Charge transfer with six strictly correlated electrons on 7 sites of a face-centred cubic lattice

A finite lattice model has six electrons, at most two per site. With coordinates in units of 1/√2, the sites are A (1,0,0), B (2,1,0), C (1,2,0), D (1,1,1), E (0,2,1), F (1,3,1), G (2,1,2). The Coulomb pair energy 60/r is rounded to w = 60, 42, 35, 27 at squared distances r² = 1, 2, 3, 5. A pair on one site has w = 120. For 0 ≤ x ≤ 1 the mean occupations are ρ = A 1.6 − x, B 0.8, C 0.6, D 1.7 − x, E 1.1, F x, G 0.2 + x. A plan is a mixture of configurations (lists of occupied sites) with these means, and V(x) is the least mean repulsion of any plan.

The pair energies are
    A   B   C   D   E   F   G
A 120  60  42  60  35  27  35
B     120  60  60  35  35  42
C         120  60  60  60  35
D             120  60  42  60
E                 120  60  35
F                     120  35
G                         120

Lower bounds. For a potential u on the sites, let c be the least of repulsion minus summed u over the 357 configurations. Averaging over a plan gives V(x) ≥ c + Σ u_i ρ_i(x), a line of slope u_F + u_G − u_A − u_D. Each u below is optimal at the stated x, and a configuration that attains c is in brackets.
1. At x = 0, u = (129, 94, 76, 179, 104, 0, 26) has c = 945 − 814 = 131 (AABDDE) and Σuρ = 751.1 − 282x, so V ≥ 882.1 − 282x.
2. At x = 1, u = (0, 33, 58, 83, 86, 19, 61) has c = 656 − 257 = 399 (ABCEFG) and Σuρ = 309.1 − 3x, so V ≥ 708.1 − 3x.
3. Lines 1 and 2 cross at x ≈ 0.62, where u = (25, 50, 75, 135, 103, 17, 0) has c = 842 − 491 = 351 (ABCDEE) and Σuρ = 467.8 − 143x, so V ≥ 818.8 − 143x.
4. Lines 1 and 3 cross at x ≈ 0.46, where u = (84, 49, 74, 135, 102, 16, 0) has c = 790 − 495 = 295 (AACDEF) and Σuρ = 559.7 − 203x, so V ≥ 854.7 − 203x.
5. Lines 2 and 3 cross at x ≈ 0.79, where u = (17, 50, 75, 110, 95, 17, 0) has c = 756 − 364 = 392 (ABCDEF) and Σuρ = 403.7 − 110x, so V ≥ 795.7 − 110x.
6. Lines 1 and 4 cross at x ≈ 0.35, where u = (104, 69, 76, 154, 104, 0, 1) has c = 870 − 639 = 231 (AABDEE) and Σuρ = 643.6 − 257x, so V ≥ 874.6 − 257x.
7. Lines 3 and 4 cross at x ≈ 0.60, where u = (84, 50, 75, 135, 103, 17, 0) has c = 790 − 498 = 292 (AACDEF) and Σuρ = 562.2 − 202x, so V ≥ 854.2 − 202x.
8. Lines 2 and 5 cross at x ≈ 0.82, where u = (0, 33, 58, 93, 78, 0, 60) has c = 739 − 322 = 417 (ABCDEG) and Σuρ = 317.1 − 33x, so V ≥ 734.1 − 33x.
9. Lines 4 and 6 cross at x ≈ 0.37, where u = (96, 61, 75, 136, 103, 16, 0) has c = 776 − 508 = 268 (AABDEF) and Σuρ = 591.9 − 216x, so V ≥ 859.9 − 216x.
10. Lines 2 and 8 cross at x ≈ 0.87, where u = (0, 33, 58, 83, 78, 10, 60) has c = 724 − 307 = 417 (ABCEEG) and Σuρ = 300.1 − 13x, so V ≥ 717.1 − 13x.
11. Lines 6 and 9 cross at x ≈ 0.36, where u = (103, 68, 75, 143, 103, 9, 0) has c = 870 − 623 = 247 (AABDEE) and Σuρ = 620.6 − 237x, so V ≥ 867.6 − 237x.

Upper bounds. At both ends, and wherever the highest line changes, a plan attains it:
x = 0: 0.4 ABCDDE + 0.3 AABDDE + 0.2 AACDEG + 0.1 AABDEE costs 0.4·892 + 0.3·945 + 0.2·774 + 0.1·870 = 882.1.
Lines 1 and 6, x = 7.5/25 = 0.3: 0.3 ABCDEG + 0.3 ABDDEF + 0.2 AACDEG + 0.1 AABDEE + 0.1 ABCDDE costs 0.3·739 + 0.3·816 + 0.2·774 + 0.1·870 + 0.1·892 = 797.5.
Lines 6 and 11, x = 7/20 = 0.35: 0.35 ABCDEG + 0.35 ABDDEF + 0.2 AACDEG + 0.05 AABDEE + 0.05 ABCDEE costs 0.35·739 + 0.35·816 + 0.2·774 + 0.05·870 + 0.05·842 = 784.65.
Lines 11 and 9, x = 7.7/21 = 11/30: 1/3 ABCDEG + 1/3 ABDDEF + 0.2 AACDEG + 1/15 ABCDEE + 1/30 AABDEF + 1/30 ABDEEG costs (1/3)·739 + (1/3)·816 + 0.2·774 + (1/15)·842 + (1/30)·776 + (1/30)·767 = 780.7.
Lines 9 and 4, x = 5.2/13 = 0.4: 0.4 ABCDEG + 0.3 ABDDEF + 0.1 AACDEF + 0.1 AACDEG + 0.1 ABDEEG costs 0.4·739 + 0.3·816 + 0.1·790 + 0.1·774 + 0.1·767 = 773.5.
Lines 4 and 7, x = 0.5: 0.4 ABCDEG + 0.2 ABDDEF + 0.2 ABDEFG + 0.1 AACDEF + 0.1 ACDEEG costs 0.4·739 + 0.2·816 + 0.2·681 + 0.1·790 + 0.1·792 = 753.2.
Lines 7 and 3, x = 35.4/59 = 0.6: 0.4 ABCDEG + 0.2 ABDEFG + 0.2 ACDEFG + 0.1 ABDDEF + 0.1 ABDEEF costs 0.4·739 + 0.2·681 + 0.2·706 + 0.1·816 + 0.1·784 = 733.
Lines 3 and 5, x = 23.1/33 = 0.7: 0.4 ABDEFG + 0.2 ABCDEG + 0.2 ACDEFG + 0.1 ABCDEF + 0.1 BCDEEG costs 0.4·681 + 0.2·739 + 0.2·706 + 0.1·756 + 0.1·817 = 718.7.
Lines 5 and 8, x = 61.6/77 = 0.8: 0.4 ABDEFG + 0.2 ACDEFG + 0.2 BCDEFG + 0.1 ABCDEG + 0.1 ABCEEG costs 0.4·681 + 0.2·706 + 0.2·739 + 0.1·739 + 0.1·724 = 707.7.
Lines 8 and 10, x = 17/20 = 0.85: 0.4 ABDEFG + 0.25 BCDEFG + 0.2 ACDEFG + 0.1 ABCEEG + 0.05 ABCEGG costs 0.4·681 + 0.25·739 + 0.2·706 + 0.1·724 + 0.05·706 = 706.05.
Lines 10 and 2, x = 9/10 = 0.9: 0.4 ABDEFG + 0.2 ACDEFG + 0.2 BCDEFG + 0.1 ABCEFG + 0.1 BCEEGG costs 0.4·681 + 0.2·706 + 0.2·739 + 0.1·656 + 0.1·784 = 705.4.
x = 1: 0.4 BCDEFG + 0.3 ABDEFG + 0.2 ACEFGG + 0.1 ABEEFG costs 0.4·739 + 0.3·681 + 0.2·684 + 0.1·684 = 705.1.
Mixing neighbouring plans attains it in between, so V is exact throughout. Its greatest sag below its end-to-end chord is 42.9, and relative to that the largest gap was 55% with 2 lines, 20% with 3, 7.0% with 4, 3.4% with 5 to 7, 0.95% with 8, 0.78% with 9 and 0.40% with 10.

At a kink two potentials are optimal, so their difference stops a combination of counts n from fluctuating:
x | slope | in every optimal plan
0.3 | −282 → −257 | n(CEF) = 2
0.35 | −257 → −237 | n(F) − n(D) = −1
11/30 | −237 → −216 | 2n(F) + n(CEG) = 3
0.4 | −216 → −203 | n(FG) − 11n(AB) = −21
0.5 | −203 → −202 | n(ADG) = 3
0.6 | −202 → −143 | n(A) = 1
0.7 | −143 → −110 | 25n(D) + 8n(AE) = 41
0.8 | −110 → −33 | n(G) = 1
0.85 | −33 → −13 | n(F) − n(D) = 0
0.9 | −13 → −3 | 9n(F) + 8n(E) + n(G) = 18, and also n(EF) = 2
For any bias b between −110 and −33, V(x) − bx is least at x = 0.8.